Solvable potentials from below for a well between two plateaus

(a) A particle on the line has H = −d²/dx² + V with V = 2 tanh³x + 12 tanh²x (ħ²/2m = 1). E₀ < E₁ < … are its levels. Bound the first levels from below, each by its own solvable potential, and enclose the spacing E₁ − E₀.
(b) As in (a), with V = 2 tanh³x + 20 tanh²x.

Bounds are rounded outwards (lower ones down, upper ones up). Percentages and bounds on E₁ − E₀ come from the rounded numbers as printed.

(a) Put t = tanh x ∈ (−1, 1), so that t′ = 1 − t² and V = 2t³ + 12t², which tends to 10 on the left and 14 on the right.

By the min–max principle, V ≥ V₀ + C everywhere puts each level at least C above the matching level of V₀. The best V₀ can differ for each n.

Level n = 0. The Rosen–Morse potential V₀ = 266t²/25 + 14t/25 has levels eₙ = 266/25 − (14/5 − n)² − (49/625)/(14/5 − n)² while 14/5 − n > √7/5, and a continuum from 252/25. Since
  V − V₀ + 2/25 = 2t³ + 34t²/25 − 14t/25 + 2/25 = (t + 1)[2(t − 4/25)² + 18/625] ≥ 0
min–max gives E₀ ≥ 279/100 − 2/25 = 271/100.

Level n = 1. The Rosen–Morse potential V₀ = 12t² + 3t/2 has levels eₙ = 12 − (3 − n)² − (9/16)/(3 − n)² while 3 − n > √3/2, and a continuum from 21/2. Since
  V − V₀ + 1/2 = 2t³ − 3t/2 + 1/2 = 2(t + 1)(t − 1/2)² ≥ 0
min–max gives E₁ ≥ 503/64 − 1/2 = 471/64.

Upper bounds. The eigenvalues of H on any two-dimensional subspace, its Ritz values, lie above E₀ and E₁ in turn. Take φ = e^(−x/3) sech²x and the orthogonal χ = (t + 1/6)φ. Matrix elements are taken as (g, Hh) = ∫(g′h′ + Vgh). Averaging over the normalized φ², (n + 4)⟨tⁿ⁺¹⟩ = n⟨tⁿ⁻¹⟩ − (2/3)⟨tⁿ⟩, so ⟨t⟩ = −1/6, ⟨t²⟩ = 2/9, ⟨t³⟩ = −13/162, ⟨t⁴⟩ = 25/243 and ⟨t⁵⟩ = −71/1458. Then
  (φ, Hφ) = ⟨2t³ + 16t² + 4t/3 + 1/9⟩ = −13/81 + 32/9 − 2/9 + 1/9 = 266/81
  (φ, Hχ) = ⟨2t⁴ + 55t³/3 + 13t²/3 − 5t/3 − 17/54⟩ = 50/243 − 715/486 + 26/27 + 5/18 − 17/54 = −55/162
  (χ, Hχ) = ⟨2t⁵ + 65t⁴/3 + 145t³/18 − 44t²/9 − 34t/27 + 289/324⟩ = −71/729 + 1625/729 − 1885/2916 − 88/81 + 17/81 + 289/324 = 1094/729
  ‖χ‖² = ⟨t² + t/3 + 1/36⟩ = 2/9 − 1/18 + 1/36 = 7/36
The Ritz values solve (E − 266/81)(E − 4376/567) = 3025/5103, so E₀ ≤ 3119/567 − √((419/189)² + 3025/5103) < 3.16 and E₁ ≤ 3119/567 + √((419/189)² + 3025/5103) < 7.85.

So 2.71 ≤ E₀ ≤ 3.16 and 7.35 ≤ E₁ ≤ 7.85, which gives 4.19 ≤ E₁ − E₀ ≤ 5.14. Numerically (not certified) the levels are 2.984 and 7.840, so the lower bounds 2.71 and 7.35 miss by 5.6% and 10% of the first spacing.

(b) Put t = tanh x ∈ (−1, 1), so that t′ = 1 − t² and V = 2t³ + 20t², which tends to 18 on the left and 22 on the right.

Level n = 0. The Rosen–Morse potential V₀ = 667t²/36 + 23t/36 has levels eₙ = 667/36 − (23/6 − n)² − (529/5184)/(23/6 − n)² while 23/6 − n > √46/12, and a continuum from 161/9. Since
  V − V₀ + 1/16 = 2t³ + 53t²/36 − 23t/36 + 1/16 = (t − 1/6)²(2t + 17/8) + (1/72)(t + 1/2)² ≥ 0
min–max gives E₀ ≥ 551/144 − 1/16 = 271/72.

Level n = 1. The Rosen–Morse potential V₀ = 1911t²/100 + 26t/25 has levels eₙ = 1911/100 − (39/10 − n)² − (169/625)/(39/10 − n)² while 39/10 − n > √13/5, and a continuum from 1807/100. Since
  V − V₀ + 1/5 = 2t³ + 89t²/100 − 26t/25 + 1/5 = (t − 3/10)²(2t + 27/13) + (17/1300)(t + 1)² ≥ 0
min–max gives E₁ ≥ 448583/42050 − 1/5 = 440173/42050.

Level n = 2. The Rosen–Morse potential V₀ = 20t² + 3t/2 has levels eₙ = 20 − (4 − n)² − (9/16)/(4 − n)² while 4 − n > √3/2, and a continuum from 37/2. Since
  V − V₀ + 1/2 = 2t³ − 3t/2 + 1/2 = 2(t + 1)(t − 1/2)² ≥ 0
min–max gives E₂ ≥ 1015/64 − 1/2 = 983/64.

Upper bounds. Take φ = e^(−x/4) sech³x and the orthogonal χ = (t + 1/12)φ. Averaging over the normalized φ², (n + 6)⟨tⁿ⁺¹⟩ = n⟨tⁿ⁻¹⟩ − (1/2)⟨tⁿ⟩, so ⟨t⟩ = −1/12, ⟨t²⟩ = 25/168, ⟨t³⟩ = −27/896, ⟨t⁴⟩ = 827/16128 and ⟨t⁵⟩ = −943/64512. Then
  (φ, Hφ) = ⟨2t³ + 29t² + 3t/2 + 1/16⟩ = −27/448 + 725/168 − 1/8 + 1/16 = 805/192
  (φ, Hχ) = ⟨2t⁴ + 193t³/6 + 25t²/6 − 45t/16 − 47/192⟩ = 827/8064 − 1737/1792 + 625/1008 + 15/64 − 47/192 = −4147/16128
  (χ, Hχ) = ⟨2t⁵ + 109t⁴/3 + 529t³/72 − 67t²/9 − 47t/48 + 2209/2304⟩ = −943/32256 + 90143/48384 − 1587/7168 − 1675/1512 + 47/576 + 2209/2304 = 99671/64512
  ‖χ‖² = ⟨t² + t/6 + 1/144⟩ = 25/168 − 1/72 + 1/144 = 143/1008
The Ritz values solve (E − 805/192)(E − 697/64) = 120263/258048, so E₀ ≤ 181/24 − √((643/192)² + 120263/258048) < 4.13 and E₁ ≤ 181/24 + √((643/192)² + 120263/258048) < 10.96.

So 3.76 ≤ E₀ ≤ 4.13 and 10.46 ≤ E₁ ≤ 10.96, which gives 6.33 ≤ E₁ − E₀ ≤ 7.20. Numerically (not certified) the levels are 3.994, 10.949 and 15.796, so the lower bounds 3.76, 10.46 and 15.35 miss by 3.4%, 7.0% and 6.4% of the first spacing.